H₂⁺ at a bond length of 1.5 in a trap, lowest σu state: a lower bound from the local energy, built term by term

An electron moves around two fixed nuclei on the z axis: A, of charge 1, at z = −0.75, and B, of charge 1, at z = 0.75. Its distances are a from A, b from B and r from the origin. A harmonic trap of frequency 0.3 is centred on the origin. E is the lowest level with angular momentum 0 about the z axis that is odd in z. In atomic units, without the constant Coulomb energy between A and B,
  H = −∇²/2 + V, with V = −1/a − 1/b + 9r²/200.
A large variational calculation gives E ≈ −0.44847 (computed). The task is to prove a lower bound without a basis set.

Use the prolate spheroidal coordinates λ = 2(a + b)/3 and μ = 2(a − b)/3, and let p = λ² − μ², so that λ ≥ 1, −1 ≤ μ ≤ 1 and V = 81(−1 + λ² + μ²)/3200 − 8λ/(3p). The lowest state is unique and has no nodes beyond those that its symmetry forces, so it is χ times a function of λ and μ that is even in μ, where χ = z. As ∇²χ = 0, ∇²(χf) = χΔf, where Δf = ∇²f + 2∇χ·∇f/χ. Then
  |∇λ|² = 16(λ² − 1)/(9p), |∇μ|² = 16(1 − μ²)/(9p), ∇λ·∇μ = 0, Δλ = 64λ/(9p) − 32/(9λp), Δμ = 32/(9μp) − 64μ/(9p).

The local energy of φ = χ exp(−S) is
  W = Hφ/φ = V + ΔS/2 − |∇S|²/2.
For any state ψ of this form, integration by parts gives ⟨ψ|H − W|ψ⟩ = ∫|∇ψ − ψ∇φ/φ|²/2 ≥ 0, so E ≥ inf W (Barta's inequality). Here S must be finite inside the region. It may have cusps, but no kink across a surface, which would add a delta function to W. W is concave in the coefficients of S, so optimizing them is a convex problem with one constraint for each configuration, and only a few constraints are active. Adding a multiple of f to S changes W at the rate Δf/2 − ∇S·∇f. It can raise the best bound by at most its coefficient times the sum of these rates, weighted by the active constraints' Lagrange multipliers. Limits are for ε → 0⁺. Where W diverges, the constraint is that its leading coefficient is not negative, and the rates are those of that coefficient. The rates use the printed coefficients. Multipliers and optimized values are only computed. The multipliers add up to 1, apart from those where W diverges, and negligible ones are left out. “Proved” means that W ≥ the bound, with its denominators cleared, was verified rigorously for all configurations by Bernstein subdivision. Proved bounds are rounded down, and the gaps and their percentages come from the bounds and E as printed.

Start with S = αλ, for which
  W = −16α/(9λp) − 8α²(λ² − 1)/(9p) + 81(−1 + λ² + μ²)/3200 + 8(4α − 3)λ/(9p).
With α = 1.5, E ≥ −0.94 is proved, which leaves a gap of 0.49 to the computed E.
At the optimum, the active constraints are:
  (1) λ = 3.7, μ = 1 (on the axis, 2.0 from B): multiplier 1
  (2) λ = 1 + ε, μ = 1 (at B): εW → 8α/9 − 4/3, multiplier 1.9
Constraint (1) lies on μ = 1, where
  W = −8α²/9 + 81λ²/3200 − 16α/(9λ(λ² − 1)) + 8(4α − 3)λ/(9(λ² − 1)).

Each new term comes from a scan of simple ones, with constants sized from the variational wave function. Every candidate in turn is added, with all the coefficients roughly optimized, and one is picked by how much of the gap it closes, with a penalty for a long Δf. The other candidates shown are sampled afterwards, favouring those that gain, but leaving out any that beat it or nearly tie. Pairs of the candidates shown are tried too, though some may be skipped. A pair is kept only if it looks clearly better than those tried that include the term picked and have no tiny coefficient. The search also tries dropping a term that it added earlier, or changing any constant in it. These tries are reported only when they are adopted.

Round 1. About 35 candidates are tried for a term βf, including these:
  f = 1/(5 + λ + μ) + 1/(5 + λ − μ), Δf = (32/(λ(5 + λ + μ)²) − 32/(μ(5 + λ + μ)²) + 64(μ − λ)/(5 + λ + μ)² + 32(λ² − μ²)/(5 + λ + μ)³ + 32/(λ(5 + λ − μ)²) + 32/(μ(5 + λ − μ)²) − 64(λ + μ)/(5 + λ − μ)² + 32(λ² − μ²)/(5 + λ − μ)³)/(9p).
  f = ln(2 + μ²), Δf = (32(3 − 5μ²)/(2 + μ²) + 64(μ⁴ − μ²)/(2 + μ²)²)/(9p).
  f = 1/(4 + μ) + 1/(4 − μ), Δf = −256(48 − 79μ² + μ⁴)/(9(λ² − μ²)(μ² − 16)³).
  f = λμ⁴, Δf = 32(10λμ² − μ⁴/λ − 12λμ⁴)/(9p).
  f = ln(λ), Δf = 16(3 − 1/λ²)/(9p).
  f = 1/λ², Δf = −32(1/λ⁴ + 1/λ²)/(9p).
  f = ln(2 + λ² − μ²), Δf = (64(λ² − μ² − λ⁴ + μ⁴)/(2 + λ² − μ²)² − 32(6 − 5λ² − 5μ²)/(2 + λ² − μ²))/(9p).
With all the coefficients optimized again:
  f | rates at (1), (2) | weighted sum | best β | bound
  1/(5 + λ + μ) + 1/(5 + λ − μ) | 0.051, −0.071 | −0.084 | −6.5 | −0.59
  ln(2 + μ²) | −0.093, −0.59 | −1.2 | −0.19 | −0.72
  1/(4 + μ) + 1/(4 − μ) | −0.010, −0.063 | −0.13 | −2.3 | −0.68
  λμ⁴ | −3.7, −2.7 | −8.8 | −0.038 | −0.77
  ln(λ) | −0.52, 0.89 | 1.2 | 0.53 | −0.59
  1/λ² | 0.094, −1.8 | −3.3 | −0.21 | −0.56
  ln(2 + λ² − μ²) | −0.93, 1.8 | 2.5 | 0.16 | −0.68
Keep 1/λ², so that S = αλ + β/λ².
With β = −0.2 and α = 1.19, E ≥ −0.562 is proved, which leaves a gap of 0.11.
At the optimum, the active constraints are:
  (1) λ = 2.7, μ = 1 (on the axis, 1.3 from B): multiplier 0.79
  (2) λ = 1.26, μ = 1 (on the axis, 0.20 from B): multiplier 0.21

Round 2. About 35 candidates are tried for a term γf, including these:
  f = λ², Δf = 32(5λ² − 3)/(9p).
  f = ln(1 + λ + μ) + ln(1 + λ − μ), Δf = (−32/(λ(1 + λ + μ)) + 32/(μ(1 + λ + μ)) + 64(λ − μ)/(1 + λ + μ) + 16(μ² − λ²)/(1 + λ + μ)² − 32/(λ(1 + λ − μ)) − 32/(μ(1 + λ − μ)) + 64(λ + μ)/(1 + λ − μ) + 16(μ² − λ²)/(1 + λ − μ)²)/(9p).
  f = ln(2 − μ²), Δf = (32(5μ² − 3)/(2 − μ²) + 64(μ⁴ − μ²)/(2 − μ²)²)/(9p).
  f = λ/(1 + λ), Δf = −32(1 − λ − λ²)/(9λ(1 + λ)²(λ² − μ²)).
  f = 1/(4 + μ) + 1/(4 − μ).
  f = μ²/λ, Δf = 32(1/λ − 2μ²/λ)/(3p).
With all the coefficients optimized again:
  f | rates at (1), (2) | weighted sum | best γ | bound
  λ² | −2.16, 8.71 | 0.12 | no gain (meaning under about 1% of what is left to gain)
  ln(1 + λ + μ) + ln(1 + λ − μ) | −0.54, 3.9 | 0.39 | 0.16 | −0.521
  ln(2 − μ²) | 0.57, 6.1 | 1.7 | 0.069 | −0.487
  λ/(1 + λ) | −0.088, 0.38 | 0.010 | 0.38 | −0.559
  1/(4 + μ) + 1/(4 − μ) | −0.020, −0.22 | −0.062 | −1.6 | −0.477
  μ²/λ | −0.019, −5.6 | −1.2 | −0.060 | −0.500
Keep 1/(4 + μ) + 1/(4 − μ), so that S = αλ + β/λ² + γ(1/(4 + μ) + 1/(4 − μ)).
With γ = −1.6, β = −0.17 and α = 1.114, E ≥ −0.478 is proved, which leaves a gap of 0.030.
At the optimum, the active constraints are:
  (1) λ = 2.6, μ = 0.79 (1.4 from B): multiplier 0.8
  (2) λ = 1.24, μ = 0.79 (0.34 from B): multiplier 0.2

Round 3. About 35 candidates are tried for a term δf, including these:
  f = μ⁶, Δf = 32(7μ⁴ − 9μ⁶)/(3p).
  f = ln(5 + λ²), Δf = (32(5λ² − 3)/(5 + λ²) + 64(λ² − λ⁴)/(5 + λ²)²)/(9p).
  f = ln(5 + λ + μ) + ln(5 + λ − μ), Δf = (−32/(λ(5 + λ + μ)) + 32/(μ(5 + λ + μ)) + 64(λ − μ)/(5 + λ + μ) + 16(μ² − λ²)/(5 + λ + μ)² − 32/(λ(5 + λ − μ)) − 32/(μ(5 + λ − μ)) + 64(λ + μ)/(5 + λ − μ) + 16(μ² − λ²)/(5 + λ − μ)²)/(9p).
  f = μ²/(5 + λ), Δf = (32(3 − 5μ²)/(5 + λ) + 32μ²/(λ(5 + λ)²) − 64λμ²/(5 + λ)² + 32μ²(λ² − 1)/(5 + λ)³)/(9p).
  f = ln(20 + λ²), Δf = (32(5λ² − 3)/(20 + λ²) + 64(λ² − λ⁴)/(20 + λ²)²)/(9p).
  f = ln(2 + λ + μ) + ln(2 + λ − μ), Δf = (−32/(λ(2 + λ + μ)) + 32/(μ(2 + λ + μ)) + 64(λ − μ)/(2 + λ + μ) + 16(μ² − λ²)/(2 + λ + μ)² − 32/(λ(2 + λ − μ)) − 32/(μ(2 + λ − μ)) + 64(λ + μ)/(2 + λ − μ) + 16(μ² − λ²)/(2 + λ − μ)²)/(9p).
With all the coefficients optimized again:
  f | rates at (1), (2) | weighted sum | best δ | bound
  μ⁶ | 0.49, 3.3 | 1.1 | 0.0013 | −0.4757
  ln(5 + λ²) | −0.24, 0.81 | −0.03 | −1.1 | −0.4539
  ln(5 + λ + μ) + ln(5 + λ − μ) | −0.162, 0.595 | −0.011 | −0.25 | −0.4763
  μ²/(5 + λ) | 0.0051, −0.050 | −0.0059 | no gain
  ln(20 + λ²) | −0.0656, 0.261 | −0.00028 | no gain
  ln(2 + λ + μ) + ln(2 + λ − μ) | −0.308, 1.14 | −0.018 | no gain
Keep ln(5 + λ²), so that S = αλ + β/λ² + γ(1/(4 + μ) + 1/(4 − μ)) + δ ln(5 + λ²).
With δ = −1.1, γ = −1.5, β = −0.0671 and α = 1.6315, E ≥ −0.4541 is proved, which leaves a gap of 0.0056.
At the optimum, the active constraints are:
  (1) λ = 1.8, μ = 0.79 (0.76 from B): multiplier 0.58
  (2) λ = 3.13, μ = 0.79 (1.8 from B): multiplier 0.38
  (3) λ = 1.05, μ = 0.79 (0.20 from B): multiplier 0.04

Round 4. Try other constants in the term 1/(4 + μ) + 1/(4 − μ), written as 1/(1 + k + μ) + 1/(1 + k − μ):
  k = 0.5: −0.4703
  k = 1: −0.4608
  k = 10: −0.4526
  k = 20: −0.4531
Keep k = 10, so that S = αλ + β/λ² + γ(1/(11 + μ) + 1/(11 − μ)) + δ ln(5 + λ²).
With δ = −1.1, γ = −33.67, β = −0.067 and α = 1.6306, E ≥ −0.4528 is proved, which leaves a gap of 0.0043.

So far, S = 1.6306λ − 0.067/λ² − 33.67(1/(11 + μ) + 1/(11 − μ)) − 1.1 ln(5 + λ²)
gives E ≥ −0.4528. The gap is 0.88% of the first one. Optimized, all the terms give −0.4526, and leaving out one that was added earlier would give:
  without 1/λ²: −0.523
  without 1/(11 + μ) + 1/(11 − μ): −0.543

The search went further. Those steps are left out, as each gained little or was not proved, but they did lead to a better bound. The best one proved is E ≥ −0.4525, which leaves a gap of 0.0040, and comes from
  S = 1.6255λ − 0.0686/λ² − 33.65(1/(11 + μ) + 1/(11 − μ)) − 1.1 ln(5 + λ²) + 0.001λ².